H₄³⁺ as an irregular cluster: a two-sided bound from Temple's inequality, with the next level bounded by Sturmians

An electron moves around these fixed nuclei, with positions (x, y, z) in bohr:
  1: charge 1 at (−0.1, 0.5, 0.3)
  2: charge 1 at (0.1, −0.7, 0.2)
  3: charge 1 at (0.7, 0.2, −0.3)
  4: charge 1 at (−0.8, 0, −0.2)
E is the ground-state energy. In atomic units, without the constant repulsion between the nuclei, H = −∇²/2 + V, where V is the sum over the nuclei of −(charge)/(distance from the nucleus). Write Δ for ∇².
A variational calculation with many Gaussians gives E ≈ −3.3107 (computed). It guides the search, but the proof does not rely on it. The task is to bound E from both sides, without a basis set. Proved bounds are rounded outwards at each step, and the window comes from the printed bounds.

Let E₁ be the next level. On these states (H − E)(H − E₁) ≥ 0, as no level lies between. For a trial state with mean ⟨H⟩ < E₁ and variance σ² = ⟨H²⟩ − ⟨H⟩², that gives
  ⟨H⟩ − σ²/(E₁ − ⟨H⟩) ≤ E ≤ ⟨H⟩ (Temple's inequality).
E₁ may be replaced by a proved lower bound that is still above ⟨H⟩, but not by a variational estimate, which is too high. So first bound E₁ from below.

Let T = (k² − ∇²)/2. By the Birman–Schwinger principle, H has as many levels below −k²/2 as −kT⁻¹V has eigenvalues above k. For one nucleus of charge Z, that operator's eigenvalues are Z/n, and its eigenfunctions are the Sturmians of shell n, which are hydrogen-like orbitals that all have the exponent k. Keep the shells n ≤ N on each nucleus, and raise its other eigenvalues to Z/(N + 1). In the inner product ⟨f|T|g⟩, that gives
  −kT⁻¹V ≤ C + F,
where the number C is the sum of Z/(N + 1) over the nuclei, and F is the sum of Z(1/n − 1/(N + 1)) times the projection on each shell that is kept. F has finite rank, so its eigenvalues are those of a small matrix of the Sturmians' overlaps. These are polynomials times exponentials, such as (1 + kR) exp(−kR) for two 1s Sturmians a distance R apart. If C plus F's second largest eigenvalue on these states is at most k, then E₁ ≥ −k²/2. Here are the smallest such k, rounded up, as shells are added:
  N | size of the matrix | C | k | F's two largest eigenvalues | −k²/2, rounded down
  1 | 4 | 2.000 | 2.45 | 0.830, 0.444 | −3.01
  2 | 20 | 1.333 | 2.06 | 1.510, 0.719 | −2.13
  3 | 56 | 1.000 | 2 | 1.860, 0.994 | −2.00
At k = 2, the condition was verified in interval arithmetic, which proves E₁ ≥ −2.

Terms that are alike share a coefficient, and are written as sums:
  Σ is over all the nuclei
  Σ_A is over nucleus 1
  Σ_C is over nucleus 3
  Σ_D is over nucleus 4
  Σ_K is over the pair (1, 4), 0.99 apart
  Σ_L is over the pair (1, 3), 1.0 apart
  Σ_M is over the pair (1, 2), 1.2 apart
  Σ_N is over the pair (2, 3), 1.2 apart
  Σ_O is over the pair (2, 4), 1.2 apart
  Σ_T is over the triple (1, 2, 4)
  Σ_U is over the triple (1, 2, 3)
Inside a sum, a, b and d are the electron's distances from the first, second and third nucleus. So |∇a| = 1 and Δa = 2/a, and c = ∇a·∇b is the cosine of the angle between the directions to the two nuclei. Also r² = x² + y² + z².

Now take ψ = P, with P a combination of Slater-like functions, so that Hψ = VP − ΔP/2. The variance is the mean square of Hψ/ψ − ⟨H⟩, the deviation of the local energy. The tables of regions show where that is large, but do not steer the search. Each round scans a fixed list of functions, with exponents and constants sized from the variational calculation, skipping any that are nearly combinations of those in use. Of the candidates that do not raise ⟨H⟩ too far, it keeps the one that gives the least σ². The others shown are sampled afterwards, favouring a low σ² or ⟨H⟩ but leaving out near-ties with the one kept. These rounds are only computed, and the last state is then treated rigorously.

Using the computed E, draw an exponent at random near 0.9√(−2E), and round it. Start with equal orbitals on all the nuclei, P = Σ(exp(−2.2a)).
Then ⟨H⟩ ≈ −3.20 and σ² ≈ 2.0. Temple's correction is about 2.0/1.2 ≈ 1.7.

Round 1. The variance comes from these regions:
  region | probability | share of σ² | mean deviation there
  within 0.3 of nucleus 1 | 3% | 16% | 1.6
  within 0.3 of nucleus 2 | 3% | 22% | 2.4
  within 0.3 of nucleus 3 | 3% | 22% | 2.5
  within 0.3 of nucleus 4 | 3% | 22% | 2.4
  elsewhere | 88% | 18% | −0.3
Some of the candidates have these Laplacians:
  f = exp(−4√(2 + r²)), Δf = (16r²/(2 + r²) + 4r²/((2 + r²)√(2 + r²)) − 12/√(2 + r²)) exp(−4√(2 + r²)).
  f = Σ_N((a + b)² exp(−1.1a − 1.1b)), Δf = Σ_N((4(a + b)/a − 2.2(a + b)²/a + 4(a + b)/b − 2.2(a + b)²/b + 4(1 + c) − 8.8(1 + c)(a + b) + 2.42(1 + c)(a + b)²) exp(−1.1a − 1.1b)).
  f = Σ_M(b exp(−2.2a)), Δf = Σ_M((2/b − 4.4b/a + 4.84b − 4.4c) exp(−2.2a)).
  f = Σ_D(exp(−2.2a)/(1 + a)), Δf = Σ_D((−4.4/(a(1 + a)) + 4.84/(1 + a) − 2/(a(1 + a)²) + 4.4/(1 + a)² + 2/(1 + a)³) exp(−2.2a)).
  f = Σ_L(exp(−1.76a − 0.44b)), Δf = Σ_L((−3.52/a − 0.88/b + 0.1936(17 + 8c)) exp(−1.76a − 0.44b)).
With the coefficients that minimize σ² for each of the 90 candidates, the results include:
  function | its coefficient | ⟨H⟩ | σ²
  exp(−4√(2 + r²)) | 400 | −3.292 | 0.112
  Σ_N((a + b)² exp(−1.1a − 1.1b)) | 0.84 | −3.014 | 0.726
  Σ_T(exp(−0.74a − 0.74b − 0.74d)) | 12 | −3.257 | 0.148
  Σ_M(b exp(−2.2a)) | 0.15 | −3.204 | 1.99
  Σ_D(exp(−2.2a)/(1 + a)) | −0.36 | −3.209 | 1.77
  Σ_L(exp(−1.76a − 0.44b)) | 2.3 | −3.201 | 1.42
Keep exp(−4√(2 + r²)). Rounded, P = Σ(exp(−2.2a)) + 400 exp(−4√(2 + r²)).
Then ⟨H⟩ ≈ −3.292 and σ² ≈ 0.11. Temple's correction is about 0.11/1.3 ≈ 0.085.

Round 2. The variance comes from these regions:
  region | probability | share of σ² | mean deviation there
  within 0.3 of nucleus 1 | 3% | 3% | −0.23
  within 0.3 of nucleus 2 | 3% | 7% | 0.2
  within 0.3 of nucleus 3 | 2% | 11% | 0.2
  within 0.3 of nucleus 4 | 2% | 12% | 0.2
  elsewhere | 90% | 67% | −0.01
Some of the candidates have these Laplacians:
  f = Σ_L(exp(−2.2a − 1.1b)), Δf = Σ_L((−4.4/a − 2.2/b + 1.21(5 + 4c)) exp(−2.2a − 1.1b)).
  f = exp(−2.2√(2 + r²)), Δf = (4.84r²/(2 + r²) + 2.2r²/((2 + r²)√(2 + r²)) − 6.6/√(2 + r²)) exp(−2.2√(2 + r²)).
  f = Σ_A(a exp(−4a)), Δf = Σ_A((2/a − 16 + 16a) exp(−4a)).
With the coefficients that minimize σ² for each of the 89 candidates, the results include:
  function | its coefficient | ⟨H⟩ | σ²
  Σ_L(exp(−2.2a − 1.1b)) | 0.32 | −3.291 | 0.109
  Σ_T((a + b + d) exp(−0.74a − 0.74b − 0.74d)) | 0.81 | −3.305 | 0.0475
  exp(−2.2√(2 + r²)) | 11 | −3.305 | 0.0464
  Σ_A(a exp(−4a)) | no gain (meaning under about 1%)
Keep exp(−2.2√(2 + r²)). Rounded, P = Σ(exp(−2.2a)) + 270 exp(−4√(2 + r²)) + 10 exp(−2.2√(2 + r²)).
Then ⟨H⟩ ≈ −3.306 and σ² ≈ 0.047. Temple's correction is about 0.047/1.3 ≈ 0.036.

Round 3. The variance comes from these regions:
  region | probability | share of σ² | mean deviation there
  within 0.3 of nucleus 1 | 3% | 16% | −0.4
  within 0.3 of nucleus 2 | 2% | 8% | −0.02
  within 0.3 of nucleus 3 | 2% | 13% | within ±0.05
  within 0.3 of nucleus 4 | 2% | 16% | within ±0.05
  in between | 91% | 46% | 0.01
  over 2 from every nucleus | under 0.5% | 1% | 0.32
Some of the candidates have these Laplacians:
  f = Σ_O((a + b) exp(−1.1a − 1.1b)), Δf = Σ_O((2/a − 2.2(a + b)/a + 2/b − 2.2(a + b)/b − 4.4(1 + c) + 2.42(1 + c)(a + b)) exp(−1.1a − 1.1b)).
  f = Σ_O(b exp(−2.2a)), Δf = Σ_O((2/b − 4.4b/a + 4.84b − 4.4c) exp(−2.2a)).
  f = Σ_K(exp(−2.2a)/(2 + b)), Δf = Σ_K((−4.4/(a(2 + b)) + 4.84/(2 + b) − 2/(b(2 + b)²) + 4.4c/(2 + b)² + 2/(2 + b)³) exp(−2.2a)).
  f = Σ_K(exp(−1.1a − 1.1b)), Δf = Σ_K((−2.2/a − 2.2/b + 2.42(1 + c)) exp(−1.1a − 1.1b)).
With the coefficients that minimize σ² for each of the 88 candidates, the results include:
  function | its coefficient | ⟨H⟩ | σ²
  Σ_O((a + b) exp(−1.1a − 1.1b)) | no gain
  Σ_O(b exp(−2.2a)) | −0.058 | −3.3056 | 0.0454
  Σ_K(exp(−2.2a)/(2 + b)) | 0.81 | −3.3070 | 0.0353
  Σ_K(exp(−1.1a − 1.1b)) | 1.1 | −3.3070 | 0.0330
Keep Σ_K(exp(−1.1a − 1.1b)). Rounded, P = Σ(exp(−2.2a)) + 270 exp(−4√(2 + r²)) + 10 exp(−2.2√(2 + r²)) + Σ_K(exp(−1.1a − 1.1b)).
Then ⟨H⟩ ≈ −3.307 and σ² ≈ 0.033. Temple's correction is about 0.033/1.3 ≈ 0.025.

Round 4. The variance comes from these regions:
  region | probability | share of σ² | mean deviation there
  within 0.3 of nucleus 1 | 3% | 10% | −0.26
  within 0.3 of nucleus 2 | 2% | 10% | −0.21
  within 0.3 of nucleus 3 | 2% | 13% | −0.15
  within 0.3 of nucleus 4 | 2% | 21% | 0.2
  in between | 91% | 45% | 0.01
  over 2 from every nucleus | under 0.5% | 1% | 0.32
Some of the candidates have these Laplacians:
  f = z exp(−2.2√(2 + r²))/(2 + r²), Δf = (−11z/((2 + r²)√(2 + r²)) − 10z/(2 + r²)² + 4.84r²z/(2 + r²)² + 11r²z/((2 + r²)²√(2 + r²)) + 8r²z/(2 + r²)³) exp(−2.2√(2 + r²)).
  f = Σ_O(exp(−2.2a − 1.1b)), Δf = Σ_O((−4.4/a − 2.2/b + 1.21(5 + 4c)) exp(−2.2a − 1.1b)).
  f = Σ_O(a exp(−2.2b)), Δf = Σ_O((2/a − 4.4a/b + 4.84a − 4.4c) exp(−2.2b)).
  f = Σ_N((a² − b²) exp(−4a)), Δf = Σ_N((−24a + 8b²/a + 16a² − 16b² + 16bc) exp(−4a)).
With the coefficients that minimize σ² for each of the 87 candidates, the results include:
  function | its coefficient | ⟨H⟩ | σ²
  z exp(−2.2√(2 + r²))/(2 + r²) | 2.7 | −3.3074 | 0.0326
  Σ_O(exp(−2.2a − 1.1b)) | 0.36 | −3.3067 | 0.0317
  Σ_O(a exp(−2.2b)) | −0.18 | −3.3081 | 0.0256
  Σ_U(exp(−0.74a − 0.74b − 0.74d)) | 3.7 | −3.3080 | 0.0179
  Σ_N((a² − b²) exp(−4a)) | no gain
Keep Σ_U(exp(−0.74a − 0.74b − 0.74d)). Rounded, P = Σ(exp(−2.2a)) + 200 exp(−4√(2 + r²)) + 8 exp(−2.2√(2 + r²)) + 2 Σ_K(exp(−1.1a − 1.1b)) + 4 Σ_U(exp(−0.74a − 0.74b − 0.74d)).
Then ⟨H⟩ ≈ −3.308 and σ² ≈ 0.018. Temple's correction is about 0.018/1.3 ≈ 0.014.

Round 5. The variance comes from these regions:
  region | probability | share of σ² | mean deviation there
  within 0.3 of nucleus 1 | 4% | 2% | −0.07
  within 0.3 of nucleus 2 | 2% | 9% | −0.22
  within 0.3 of nucleus 3 | 2% | 5% | −0.10
  within 0.3 of nucleus 4 | 2% | 16% | −0.01
  in between | 90% | 66% | 0.01
  over 2 from every nucleus | under 0.5% | 2% | 0.33
Some of the candidates have these Laplacians:
  f = Σ_O(ab exp(−3a − 3b)), Δf = Σ_O((2a/b + 2b/a − 6a(2 + c) − 6b(2 + c) + 2c + 18ab(1 + c)) exp(−3a − 3b)).
  f = Σ_K((a² − b²) exp(−4a)), Δf = Σ_K((−24a + 8b²/a + 16a² − 16b² + 16bc) exp(−4a)).
  f = Σ_L(b² exp(−2.2a)), Δf = Σ_L((6 − 4.4b²/a + 4.84b² − 8.8bc) exp(−2.2a)).
With the coefficients that minimize σ² for each of the 86 candidates, the results include:
  function | its coefficient | ⟨H⟩ | σ²
  Σ_T(exp(−0.74a − 0.74b − 0.74d)) | 2.5 | −3.3084 | 0.0129
  Σ_O(a exp(−2.2b)) | −0.16 | −3.3082 | 0.0143
  Σ_O(ab exp(−3a − 3b)) | 8.7 | −3.3088 | 0.0136
  Σ_K((a² − b²) exp(−4a)) | no gain
  Σ_L(b² exp(−2.2a)) | no gain
Keep Σ_T(exp(−0.74a − 0.74b − 0.74d)). Rounded, P = Σ(exp(−2.2a)) + 150 exp(−4√(2 + r²)) + 6 exp(−2.2√(2 + r²)) + 1.5 Σ_K(exp(−1.1a − 1.1b)) + 4.4 Σ_U(exp(−0.74a − 0.74b − 0.74d)) + 2.5 Σ_T(exp(−0.74a − 0.74b − 0.74d)).
Then ⟨H⟩ ≈ −3.3085 and σ² ≈ 0.013. Temple's correction is about 0.013/1.3 ≈ 0.010.

Round 6. The variance comes from these regions:
  region | probability | share of σ² | mean deviation there
  within 0.3 of nucleus 1 | 4% | 3% | −0.05
  within 0.3 of nucleus 2 | 2% | 4% | −0.05
  within 0.3 of nucleus 3 | 2% | 9% | −0.17
  within 0.3 of nucleus 4 | 2% | 12% | within ±0.005
  in between | 90% | 69% | 0.01
  over 2 from every nucleus | under 0.5% | 3% | 0.32
Some of the candidates have these Laplacians:
  f = y² exp(−4√(0.5 + r²)), Δf = (2 + 16r²y²/(0.5 + r²) + 4r²y²/((0.5 + r²)√(0.5 + r²)) − 28y²/√(0.5 + r²)) exp(−4√(0.5 + r²)).
  f = Σ_C(a exp(−4a)), Δf = Σ_C((2/a − 16 + 16a) exp(−4a)).
  f = Σ_M(exp(−0.44a − 1.76b)), Δf = Σ_M((−0.88/a − 3.52/b + 0.1936(17 + 8c)) exp(−0.44a − 1.76b)).
  f = Σ_N(exp(−2.2a − 1.1b)), Δf = Σ_N((−4.4/a − 2.2/b + 1.21(5 + 4c)) exp(−2.2a − 1.1b)).
With the coefficients that minimize σ² for each of the 85 candidates, the results include:
  function | its coefficient | ⟨H⟩ | σ²
  y² exp(−4√(0.5 + r²)) | 7.4 | −3.3091 | 0.00994
  Σ_C(a exp(−4a)) | 0.17 | −3.3086 | 0.0124
  Σ_M(exp(−0.44a − 1.76b)) | no gain
  Σ_N(exp(−2.2a − 1.1b)) | no gain
Keep y² exp(−4√(0.5 + r²)). Rounded, P = Σ(exp(−2.2a)) + 170 exp(−4√(2 + r²)) + 5 exp(−2.2√(2 + r²)) + 1.5 Σ_K(exp(−1.1a − 1.1b)) + 4 Σ_U(exp(−0.74a − 0.74b − 0.74d)) + 2.4 Σ_T(exp(−0.74a − 0.74b − 0.74d)) + 7y² exp(−4√(0.5 + r²)).
Then ⟨H⟩ ≈ −3.3092 and σ² ≈ 0.010. Temple's correction is about 0.010/1.3 ≈ 0.0077.
One more round still finds a gain, but only six rounds were planned, so stop here.

For the last state kept, integration with interval arithmetic on boxes, with separate bounds at the nuclei and far away, gives −3.30976 ≤ ⟨H⟩ ≤ −3.30855 and σ² ≤ 0.0104. Temple's correction is at most 0.0104/1.30 ≤ 0.00800, which proves −3.31776 ≤ E ≤ −3.30855, a window of 0.0092.